Thermal correlation of the spin-½ XY ferromagnet in a field on the Lieb lattice with two types of bond at T = 16

The infinite Lieb lattice has sites A, B and C in each cell (x,y). With a bare letter meaning cell 0, the bonds of type 1 are the translates of A–B and A–C; those of type 2 are the translates of A–B(−1,0) and A–C(0,−1). Each site has Pauli matrices X, Y, Z, and H is the sum of −XᵢXⱼ − YᵢYⱼ over bonds of type 1, −2 XᵢXⱼ − 2 YᵢYⱼ over bonds of type 2 and −Zᵢ over sites. Bound ⟨X₁X₂⟩, where spin 1 is on A and spin 2 is on B(−1,0), in any equilibrium state at temperature T = 16 that has all of H's symmetries.

Bounds are rounded outwards (lower ones down, upper ones up), unless marked "about". Gaps come from the printed numbers.

In equilibrium no local operator a can lower the free energy, which gives the energy–entropy balance ⟨a†[H,a]⟩/T ≥ ⟨a†a⟩ ln(⟨a†a⟩/⟨aa†⟩). The right side is convex, and so at least its tangent (1 + t)⟨a†a⟩ − c⟨aa†⟩ whenever c ≥ eᵗ.

Number the nearby sites 3 = B, 4 = C, 5 = C(0,−1), 6 = A(−1,0). Then [H, X₁] = 2iZ₁Y₃ + 2iZ₁Y₄ + 4iZ₁Y₂ + 4iZ₁Y₅ − 2iY₁ and [H, Z₁] = 2iY₁X₃ − 2iX₁Y₃ + 2iY₁X₄ − 2iX₁Y₄ + 4iY₁X₂ − 4iX₁Y₂ + 4iY₁X₅ − 4iX₁Y₅, and so on. Symmetry, with complex conjugation, reduces the averages needed below to m₁ = ⟨X₁X₂⟩, m₂ = ⟨Z₁Z₂⟩, m₃ = ⟨X₁X₃⟩, m₄ = ⟨X₁X₆⟩, m₅ = ⟨Z₂⟩, m₆ = ⟨Z₁⟩, m₇ = ⟨X₂X₃⟩, m₈ = ⟨X₂X₄⟩ and m₉ = ⟨X₂X₅⟩. Each inequality is scaled to whole numbers.

For a lower bound:
a = Z₂ − iX₁Y₂ + iY₁X₂ has ⟨a†a⟩ = 3 − 4m₁ − 2m₂, ⟨aa†⟩ = 3 + 4m₁ − 2m₂ and ⟨a†[H,a]⟩ = −16 + 48m₁ + 16m₂ + 16m₃ − 8m₄, and with t = 0, c = 1 gives −2 + 22m₁ + 2m₂ + 2m₃ − m₄ ≥ 0.
a = X₂ + X₁ − iY₁Z₂ − iZ₁Y₂ has ⟨a†a⟩ = 4 + 4m₂, ⟨aa†⟩ = 4 + 8m₁ − 4m₂ and ⟨a†[H,a]⟩ = −16 + 16m₁ − 16m₂ + 24m₃ + 8m₅ + 8m₆, and with t = 1/8, c = 17/15 gives −29 + 302m₁ − 301m₂ + 45m₃ + 15m₅ + 15m₆ ≥ 0.
The positive operator (1 − X₂X₆)(1 + X₁X₆) gives 1 − m₁ − m₃ + m₄ ≥ 0.
Added with weights 135, 1, 135, these make −164 + 3137m₁ − 31m₂ + 180m₃ + 15m₅ + 15m₆ ≥ 0. As no m exceeds 1 in size, m₁ ≥ −77/3137, about −0.025.

For an upper bound:
a = X₂ + X₁ + iY₁Z₂ has ⟨a†a⟩ = 3 + 4m₁ − 2m₂, ⟨aa†⟩ = 3 + 2m₂ and ⟨a†[H,a]⟩ = 8 + 28m₁ − 8m₂ + 14m₃ + 4m₄ − 2m₅ + 4m₆, and with t = 1/2, c = 5/3 gives 24 − 102m₁ + 140m₂ + 21m₃ + 6m₄ − 3m₅ + 6m₆ ≥ 0.
a = Z₂ + iX₁Y₂ − iY₁X₂ − Z₁ has ⟨a†a⟩ = 4 + 8m₁ − 4m₂, ⟨aa†⟩ = 4 − 8m₁ − 4m₂ and ⟨a†[H,a]⟩ = 32 + 80m₁ − 32m₂ + 24m₃ + 8m₄ + 8m₇ + 8m₈ + 16m₉, and with t = 1, c = 11/4 gives 10 − 66m₁ − 10m₂ + 3m₃ + m₄ + m₇ + m₈ + 2m₉ ≥ 0.
Added with weights 1, 14, these make 164 − 1026m₁ + 63m₃ + 20m₄ − 3m₅ + 6m₆ + 14m₇ + 14m₈ + 28m₉ ≥ 0. As no m exceeds 1 in size, m₁ ≤ 52/171, about 0.304.

Imposing this for every a on k connected sites, at 12 equally spaced t up to ±0.6875, with stationarity and positive density matrices on k + 1 sites, is a semidefinite program. Gaps are relative to the last interval's midpoint, 0.122.
k | shapes of k sites | unknown averages | m₁ ≥ | m₁ ≤ | gap | time
1 | 2 | 6 | −0.472 | 1.000 | 1207% | 0.2 s
2 | 2 | 34 | 0.096 | 0.158 | 51% | 0.4 s
3 | 5 | 190 | 0.109 | 0.135 | 21% | 7 s

At k = 3, the range is [−0.708, 0.708] without the balance inequalities, [0.109, 0.195] with only the negative t, [0.092, 0.136] with only the positive t, and [0.108, 0.139] with four t up to ±0.5625. Leaving out stationarity changes neither end by as much as 0.001. At other temperatures, with the t spaced to suit, it is [0.030, 0.032] at T = 64, [0.059, 0.065] at T = 32, [0.178, 0.288] at T = 8 and [0.238, 0.537] at T = 4.